The hyperfine ground state of an organic radical with 26 nuclei

A spin 1/2, S₁, has H = Σ A S₁·I (model values, MHz) with 3 × ¹H (I = 1/2, A = 15), 2 × ¹H (I = 1/2, A = 12), 4 × ¹H (I = 1/2, A = 8), 6 × ¹⁴N (I = 1, A = 5), 1 × ¹H (I = 1/2, A = −4), 6 × ¹H (I = 1/2, A = −6) and 4 × ¹H (I = 1/2, A = −10). Bound the lowest energy E₀.

Bounds are rounded outwards (lower ones down, upper ones up), term by term in the sums for δ. Errors come from the printed bounds.

E₀ is at least the sum of the minima of H's parts, and for spins a ≤ b a dot product lies between −a(b+1) and ab. Nucleus by nucleus, E₀ ≥ −3×15×(1/2)×(1/2 + 1) − 2×12×(1/2)×(1/2 + 1) − 4×8×(1/2)×(1/2 + 1) − 6×5×(1/2)×(1 + 1) − 4×(1/2)×(1/2) − 6×6×(1/2)×(1/2) − 4×10×(1/2)×(1/2) = −125.75.

Call the groups' total spins S₂ to S₈. A star of bonds has no sign problem, so by Perron–Frobenius the ground state has each at its largest size, K = 3×1/2 = 3/2 for S₂, 2×1/2 = 1 for S₃, 4×1/2 = 2 for S₄, 6×1 = 6 for S₅, 1/2 for S₆, 6×1/2 = 3 for S₇ and 4×1/2 = 2 for S₈. Lieb–Mattis gives its total spin, S = |3/2 + 1 + 2 + 6 − 1/2 − 3 − 2 − 1/2| = 9/2. The collinear state gives E₀ ≤ −(1/2)×(15×3/2 + 12×1 + 8×2 + 5×6 + 4×1/2 + 6×3 + 10×2) = −60.25, and group by group E₀ ≥ −15×(1/2)×(3/2 + 1) − 12×(1/2)×(1 + 1) − 8×(1/2)×(2 + 1) − 5×(1/2)×(6 + 1) − 4×(1/2)×(1/2) − 6×(1/2)×3 − 10×(1/2)×2 = −80.25.

Slice the couplings into nested layers, each with one coupling to a sum of spins S(…):
  3 S₁·S₂ ≥ −3×(1/2)×(3/2 + 1) = −3.75
  4 S₁·S(2,3) ≥ −4×(1/2)×(5/2 + 1) = −7
  3 S₁·S(2,3,4) ≥ −3×(1/2)×(9/2 + 1) = −8.25
  5 S₁·S(2,3,4,5) ≥ −5×(1/2)×(21/2 + 1) = −28.75
  −4 S₁·S₆ ≥ −4×(1/2)×(1/2) = −1
  −6 S₁·S₇ ≥ −6×(1/2)×3 = −9
  −10 S₁·S₈ ≥ −10×(1/2)×2 = −10
So E₀ ≥ −67.75.

The negative couplings give at least −20, and the positive ones can be treated better. For spin 1/2 and A > 0 the ground state has every group up and the central spin down, mixed with single flip-flops. Its energy is −ΣAK/2 − δ, where the secular equation reads δ = Σ A²K/(2ΣAK + 2δ − A). Here 2ΣAK = 161 and A²K = 15²×3/2 = 337.5, 12²×1 = 144, 8²×2 = 128, 5²×6 = 150. The right side falls with δ, so upper and lower bounds alternate, starting from half the largest A:
  δ ≤ 7.5 gives δ ≥ 337.5/161 + 144/164 + 128/168 + 150/171 ≥ 2.096 + 0.878 + 0.761 + 0.877 = 4.612
  δ ≥ 4.612 gives δ ≤ 337.5/155.224 + 144/158.224 + 128/162.224 + 150/165.224 ≤ 2.175 + 0.911 + 0.79 + 0.908 = 4.784
  δ ≤ 4.784 gives δ ≥ 337.5/155.568 + 144/158.568 + 128/162.568 + 150/165.568 ≥ 2.1694 + 0.9081 + 0.7873 + 0.9059 = 4.7707
  δ ≥ 4.7707 gives δ ≤ 337.5/155.5414 + 144/158.5414 + 128/162.5414 + 150/165.5414 ≤ 2.1699 + 0.9083 + 0.7875 + 0.9062 = 4.7719
So E₀ ≥ −20 − (161/4 + 4.7719) = −65.0219.

From above, couple spins of sizes a and b to c (a ⊗ b → c), step by step. In a coupled state Sᵢ acts as gᵢS(X) (projection theorem), with g = 1 at first. Joining X to Y adds the energy G times the product S(X)·S(Y), where G = Σ A gᵢgⱼ over the bonds between them:
  Align S(1,6,7,8) to 6: g = 1/12 for spin 1/2, 1/3 for spin 2 and 1/2 for spin 3, inner bonds −4×0.25 − 6×1.5 − 10×1 = −20.
  Align S(2,3,4,5) to 21/2: g = 2/21 for spin 1, 1/7 for spin 3/2, 4/21 for spin 2 and 4/7 for spin 6.
  S(1,6,7,8) with S(2,3,4,5), 6 ⊗ 21/2 → 9/2: product (24.75 − 42 − 120.75)/2 = −69, G = 15×(1/12)×(1/7) + 12×(1/12)×(2/21) + 8×(1/12)×(4/21) + 5×(1/12)×(4/7) = 23/36, energy −529/12.
So E₀ ≤ −20 − 529/12 = −769/12, with S = 9/2.

Diagonalizing 6092 states certifies −64.760 ≤ E₀ ≤ −64.759 MHz. Measured from the upper end, and relative to the 4.509 that it gains below the collinear state, the errors are 1353% for nuclei, 344% for groups, 66% for layers, 5.8% for δ and 15% for the coupled state. At total Sᶻ = 9/2, ⟨Sᶻ⟩ ≈ −0.400 for S₁, 1.282 for S₂, 0.865 for S₃, 1.771 for S₄, 5.465 for S₅, −0.408 for S₆, −2.447 for S₇ and −1.627 for S₈, which add up to it apart from rounding.